H₆⁵⁺ as a regular hexagon: a lower bound from the local energy of a combination of Slater functions

An electron moves around these fixed nuclei, with positions (x, y, z) in bohr:
  1: charge 1 at (1.8, 0, 0)
  2: charge 1 at (0.9, 1.56, 0)
  3: charge 1 at (−0.9, 1.56, 0)
  4: charge 1 at (−1.8, 0, 0)
  5: charge 1 at (−0.9, −1.56, 0)
  6: charge 1 at (0.9, −1.56, 0)
E is the ground-state energy. In atomic units, without the constant repulsion between the nuclei, H = −∇²/2 + V, where V is the sum over the nuclei of −(charge)/(distance from the nucleus). Write Δ for ∇².
A variational calculation with many Gaussians gives E ≈ −2.8875 (computed). The task is to prove a lower bound without a basis set.

Terms that are alike share a coefficient, and are written as sums:
  Σ is over all the nuclei
  Σ_K is over the pairs (1, 2), (1, 6), (2, 3), (3, 4), (4, 5) and (5, 6), 1.8 apart
  Σ_L is over the pairs (1, 4), (2, 5) and (3, 6), 3.6 apart
Inside a sum, a is the electron's distance from the first nucleus and b from the second. So |∇a| = 1 and Δa = 2/a, and c = ∇a·∇b is the cosine of the angle between the directions to the two nuclei. Also r² = x² + y² + z².

For a positive function P, which may have cusps but no kink across a surface, the local energy of φ = P is
  W = Hφ/φ = V − ΔP/(2P).
For any state ψ, integration by parts gives ⟨ψ|H − W|ψ⟩ = ∫|∇ψ − ψ∇φ/φ|²/2 ≥ 0, so E ≥ inf W (Barta's inequality). If P is a linear combination of fixed functions, W ≥ a given bound is one linear constraint on the coefficients for each point, so the best bound comes from linear programs, and needs no integrals. Only a few constraints are active. Adding a multiple of f to P changes W at the rate ((V − W)f − Δf/2)/P. The sum of these rates, weighted by the active constraints' Lagrange multipliers, is the rate at which the best bound starts to change, so it gives the coefficient's sign. The exception is an f that outgrows P far away, as a negative coefficient would then make P negative. Limits are for ε → 0⁺. Where W diverges, the constraint is that its leading coefficient is not negative, and the rates are those of that coefficient. The rates use the printed coefficients. Multipliers and optimized values are only computed. The multipliers add up to 1, apart from those where W diverges, and negligible ones are left out. “Proved” means that P > 0 and W ≥ the bound were verified for all configurations by interval arithmetic on boxes, with 1/r as a coordinate far away, and with each pole bounded through its coefficient. Proved bounds are rounded down, and the gaps and their percentages come from the bounds and E as printed.

Far away, W tends to −k²/2 if P falls off as exp(−kr), so the bound can only approach E if k ≤ √(−2E) ≈ 2.40. Start with equal orbitals on all the nuclei, P = Σ(exp(−2.1a)). At a nucleus, W has a pole with coefficient 2.1/P minus the charge. For one nucleus of each kind:
  nucleus 1: P ≈ 1.049, coefficient 1.002
No pole is negative, and E ≥ −4.38 is proved, which leaves a gap of 1.5 to the computed E. W is lowest at (0, 0, 0), 1.8 from nuclei 1, 2, 3, 4, 5 and 6, which is constraint (1).

Each new term comes from a scan of simple ones, with exponents and constants sized from the variational calculation. Every candidate in turn is added, with all the coefficients roughly optimized, and is set aside if that fails or makes them very large. One of the rest is picked by how close its bound comes to the computed E, with a penalty for a long formula. The other candidates shown are sampled afterwards, favouring those that gain, but leaving out any that beat it or nearly tie. Pairs of the candidates shown are tried too, though some may be skipped. A pair is kept only if it looks clearly better than those tried that include the term picked and have no tiny coefficient. The search also tries dropping a term that it added earlier. These tries are reported only when they are adopted.

Round 1. About 50 candidates are tried for a term βf, including these:
  f = Σ_L(b exp(−2.1a) + a exp(−2.1b)), Δf = Σ_L((2/b − 4.2b/a + 4.41b − 4.2c) exp(−2.1a) + (2/a − 4.2a/b + 4.41a − 4.2c) exp(−2.1b)). It outgrows P far away, so β ≥ 0.
  f = Σ_L(exp(−1.5a − 1.5b)), Δf = Σ_L((−3/a − 3/b + 4.5 + 4.5c) exp(−1.5a − 1.5b)).
  f = Σ_K(ab exp(−1.05a − 1.05b)), Δf = Σ_K((2a/b + 2b/a − 2.1a(2 + c) − 2.1b(2 + c) + 2c + 2.205ab(1 + c)) exp(−1.05a − 1.05b)). It outgrows P far away, so β ≥ 0.
  f = Σ_L((a + b)² exp(−1.05a − 1.05b)), Δf = Σ_L((4(a + b)/a − 2.1(a + b)²/a + 4(a + b)/b − 2.1(a + b)²/b + 4(1 + c) − 8.4(1 + c)(a + b) + 2.205(1 + c)(a + b)²) exp(−1.05a − 1.05b)). It outgrows P far away, so β ≥ 0.
  f = Σ_K((a + b) exp(−1.05a − 1.05b)), Δf = Σ_K((2/a − 2.1(a + b)/a + 2/b − 2.1(a + b)/b − 4.2(1 + c) + 2.205(1 + c)(a + b)) exp(−1.05a − 1.05b)). It outgrows P far away, so β ≥ 0.
  f = Σ_L((a + b) exp(−1.05a − 1.05b)), Δf = Σ_L((2/a − 2.1(a + b)/a + 2/b − 2.1(a + b)/b − 4.2(1 + c) + 2.205(1 + c)(a + b)) exp(−1.05a − 1.05b)). It outgrows P far away, so β ≥ 0.
  f = Σ_K((a − b) exp(−2.1a) + (b − a) exp(−2.1b)), Δf = Σ_K((2/a − 4.2(a − b)/a − 2/b + 4.2(c − 1) + 4.41(a − b)) exp(−2.1a) + (−2/a + 2/b − 4.2(b − a)/b + 4.2(c − 1) + 4.41(b − a)) exp(−2.1b)).
With all the coefficients optimized again:
  f | rate at (1) | best β | bound
  Σ_L(b exp(−2.1a) + a exp(−2.1b)) | −2.7 | no gain (meaning under about 1% of what is left to gain)
  Σ_L(exp(−1.5a − 1.5b)) | 0.27 | 12 | −3.64
  Σ_K(ab exp(−1.05a − 1.05b)) | 5.0 | 0.80 | −3.43
  Σ_L((a + b)² exp(−1.05a − 1.05b)) | 10 | 1.0 | −3.31
  Σ_K((a + b) exp(−1.05a − 1.05b)) | 4.0 | 3.1 | −3.35
  Σ_L((a + b) exp(−1.05a − 1.05b)) | 3.4 | 8.3 | −3.23
  Σ_K((a − b) exp(−2.1a) + (b − a) exp(−2.1b)) | 2.1 | 0.18 | −4.00
Keep Σ_L((a + b) exp(−1.05a − 1.05b)), so that P = Σ(exp(−2.1a)) + β Σ_L((a + b) exp(−1.05a − 1.05b)).
With β = 8, E ≥ −3.23 is proved, which leaves a gap of 0.34.
At the optimum, the active constraint is:
  (1) (0.26, 1.66, 0), 0.65 from nucleus 2: multiplier 1

Round 2. About 50 candidates are tried for a term γf, including these:
  f = Σ_K(exp(−1.05a − 1.05b)), Δf = Σ_K((−2.1/a − 2.1/b + 2.205(1 + c)) exp(−1.05a − 1.05b)).
  f = Σ_L(ab exp(−1.5a − 1.5b)), Δf = Σ_L((2a/b + 2b/a − 6a − 6b + 2c + 4.5ab − 3ac − 3bc + 4.5abc) exp(−1.5a − 1.5b)).
  f = Σ_L(b exp(−2.1a) + a exp(−2.1b)).
  f = z² exp(−3√(5 + r²)), Δf = (2 + 9r²z²/(5 + r²) + 3r²z²/((5 + r²)√(5 + r²)) − 21z²/√(5 + r²)) exp(−3√(5 + r²)).
  f = Σ_K(exp(−2.1b)/(1 + a) + exp(−2.1a)/(1 + b)), Δf = Σ_K((−4.2/(a(1 + b)) + 4.41/(1 + b) − 2/(b(1 + b)²) + 4.2c/(1 + b)² + 2/(1 + b)³) exp(−2.1a) + (−4.2/(b(1 + a)) + 4.41/(1 + a) − 2/(a(1 + a)²) + 4.2c/(1 + a)² + 2/(1 + a)³) exp(−2.1b)).
  f = exp(−2.1√(5 + r²)), Δf = (4.41r²/(5 + r²) + 2.1r²/((5 + r²)√(5 + r²)) − 6.3/√(5 + r²)) exp(−2.1√(5 + r²)).
  f = Σ_K((a + b)² exp(−1.05a − 1.05b)), Δf = Σ_K((4(a + b)/a − 2.1(a + b)²/a + 4(a + b)/b − 2.1(a + b)²/b + 4(1 + c) − 8.4(1 + c)(a + b) + 2.205(1 + c)(a + b)²) exp(−1.05a − 1.05b)). It outgrows P far away, so γ ≥ 0.
With all the coefficients optimized again:
  f | rate at (1) | best γ | bound
  Σ_K(exp(−1.05a − 1.05b)) | 0.16 | 4.8 | −3.00
  Σ_L(ab exp(−1.5a − 1.5b)) | −0.0015 | −70 | −3.19
  Σ_L(b exp(−2.1a) + a exp(−2.1b)) | −0.14 | −0.14 | −3.21
  z² exp(−3√(5 + r²)) | −0.00017 | −360 | −3.17
  Σ_K(exp(−2.1b)/(1 + a) + exp(−2.1a)/(1 + b)) | 0.12 | 13 | −3.10
  exp(−2.1√(5 + r²)) | −0.00082 | −250 | −3.09
  Σ_K((a + b)² exp(−1.05a − 1.05b)) | −0.33 | no gain
Keep Σ_K(exp(−1.05a − 1.05b)), so that P = Σ(exp(−2.1a)) + β Σ_L((a + b) exp(−1.05a − 1.05b)) + γ Σ_K(exp(−1.05a − 1.05b)).
With γ = 5 and β = 8.3, E ≥ −3.004 is proved, which leaves a gap of 0.12.
At the optimum, the active constraints are:
  (1) (0.54, 0.94, 0), 0.72 from nucleus 2: multiplier 0.73
  (2) (1.2, 2.1, 0), 0.62 from nucleus 2: multiplier 0.27

Round 3. So far k = 2.1. Try other values in P = Σ(exp(−ka)) + β Σ_L((a + b) exp(−0.5ka − 0.5kb)) + γ Σ_K(exp(−0.5ka − 0.5kb)), optimizing the coefficients for each:
  k = 1.7: −3.162
  k = 1.9: −3.069
  k = 2: −3.028
  k = 2.1: −3.003
  k = 2.2: set aside (meaning that the optimization failed, or made a coefficient far larger)
  k = 2.4: set aside
So k stays at 2.1.

Round 4. About 45 candidates are tried for a term δf, including these:
  f = Σ_L(ab exp(−1.5a − 1.5b)).
  f = Σ_K(exp(−2.1b)/(1 + a) + exp(−2.1a)/(1 + b)).
  f = Σ_L(ab exp(−1.05a − 1.05b)), Δf = Σ_L((2a/b + 2b/a − 2.1a(2 + c) − 2.1b(2 + c) + 2c + 2.205ab(1 + c)) exp(−1.05a − 1.05b)). It outgrows P far away, so δ ≥ 0.
  f = Σ(exp(−3a)), Δf = Σ((9 − 6/a) exp(−3a)).
  f = z² exp(−3√(5 + r²)).
With all the coefficients optimized again:
  f | rates at (1), (2) | weighted sum | best δ | bound
  Σ_L(ab exp(−1.5a − 1.5b)) | 0.000581, −0.00138 | 0.000052 | no gain
  Σ_K(exp(−2.1b)/(1 + a) + exp(−2.1a)/(1 + b)) | −0.030, 0.035 | −0.012 | −0.81 | −2.994
  Σ_L(ab exp(−1.05a − 1.05b)) | −0.015, −0.0051 | −0.012 | no gain
  Σ(exp(−3a)) | −0.066, −0.0031 | −0.049 | −0.26 | −2.992
  z² exp(−3√(5 + r²)) | −0.00019, −0.000039 | −0.00015 | −190 | −2.976
Keep z² exp(−3√(5 + r²)), so that P = Σ(exp(−2.1a)) + β Σ_L((a + b) exp(−1.05a − 1.05b)) + γ Σ_K(exp(−1.05a − 1.05b)) + δz² exp(−3√(5 + r²)).
With δ = −200, γ = 4 and β = 7.6, E ≥ −2.978 is proved, which leaves a gap of 0.091.
At the optimum, the active constraints are:
  (1) (0.7, 1.2, 0.6), 0.73 from nucleus 2: multiplier 0.7
  (2) (1.1, 1.9, 0.6), 0.72 from nucleus 2: multiplier 0.27
  (3) (0, 0, 1.4), 2.3 from nuclei 1, 2, 3, 4, 5 and 6: multiplier 0.03

Round 5. About 45 candidates are tried for a term ηf, including these:
  f = Σ_K((a − b)² exp(−1.05a − 1.05b)), Δf = Σ_K((4(a − b)/a − 2.1(a − b)²/a − 4(a − b)/b − 2.1(a − b)²/b + 4(1 − c) + 2.205(1 + c)(a − b)²) exp(−1.05a − 1.05b)).
  f = Σ_K(exp(−3a − 3b)), Δf = Σ_K((−6/a − 6/b + 18 + 18c) exp(−3a − 3b)).
  f = Σ_L(exp(−2.1a − 1.05b) + exp(−1.05a − 2.1b)), Δf = Σ_L((−4.2/a − 2.1/b + 1.1025(5 + 4c)) exp(−2.1a − 1.05b) + (−2.1/a − 4.2/b + 1.1025(5 + 4c)) exp(−1.05a − 2.1b)).
  f = Σ_K(exp(−1.05a − 1.05b)/(a + b)), Δf = Σ_K((−2.1/(a(a + b)) − 2.1/(b(a + b)) + 2.205(1 + c)/(a + b) − 2/(a(a + b)²) − 2/(b(a + b)²) + 4.2(1 + c)/(a + b)² + 4(1 + c)/(a + b)³) exp(−1.05a − 1.05b)).
With all the coefficients optimized again:
  f | rates at (1), (2), (3) | weighted sum | best η | bound
  Σ_K((a − b)² exp(−1.05a − 1.05b)) | −0.0069, 0.15, −0.032 | 0.035 | 3.9 | −2.952
  Σ_K(exp(−3a − 3b)) | −0.0030, −0.0031, −0.000086 | −0.0029 | −15 | −2.947
  Σ_L(exp(−2.1a − 1.05b) + exp(−1.05a − 2.1b)) | 0.00034, −0.0050, −0.0023 | −0.0012 | no gain
  Σ_K(exp(−1.05a − 1.05b)/(a + b)) | −0.014, −0.029, −0.015 | −0.018 | −3.4 | −2.950
Keep Σ_K(exp(−3a − 3b)), so that P = Σ(exp(−2.1a)) + β Σ_L((a + b) exp(−1.05a − 1.05b)) + γ Σ_K(exp(−1.05a − 1.05b)) + δz² exp(−3√(5 + r²)) + η Σ_K(exp(−3a − 3b)).
With η = −15, δ = −150, γ = 4.7 and β = 7.1, E ≥ −2.949 is proved, which leaves a gap of 0.062.

In all, P = Σ(exp(−2.1a)) + 7.1 Σ_L((a + b) exp(−1.05a − 1.05b)) + 4.7 Σ_K(exp(−1.05a − 1.05b)) − 150z² exp(−3√(5 + r²)) − 15 Σ_K(exp(−3a − 3b))
gives E ≥ −2.949. The gap is 2.1% of the binding energy, −E.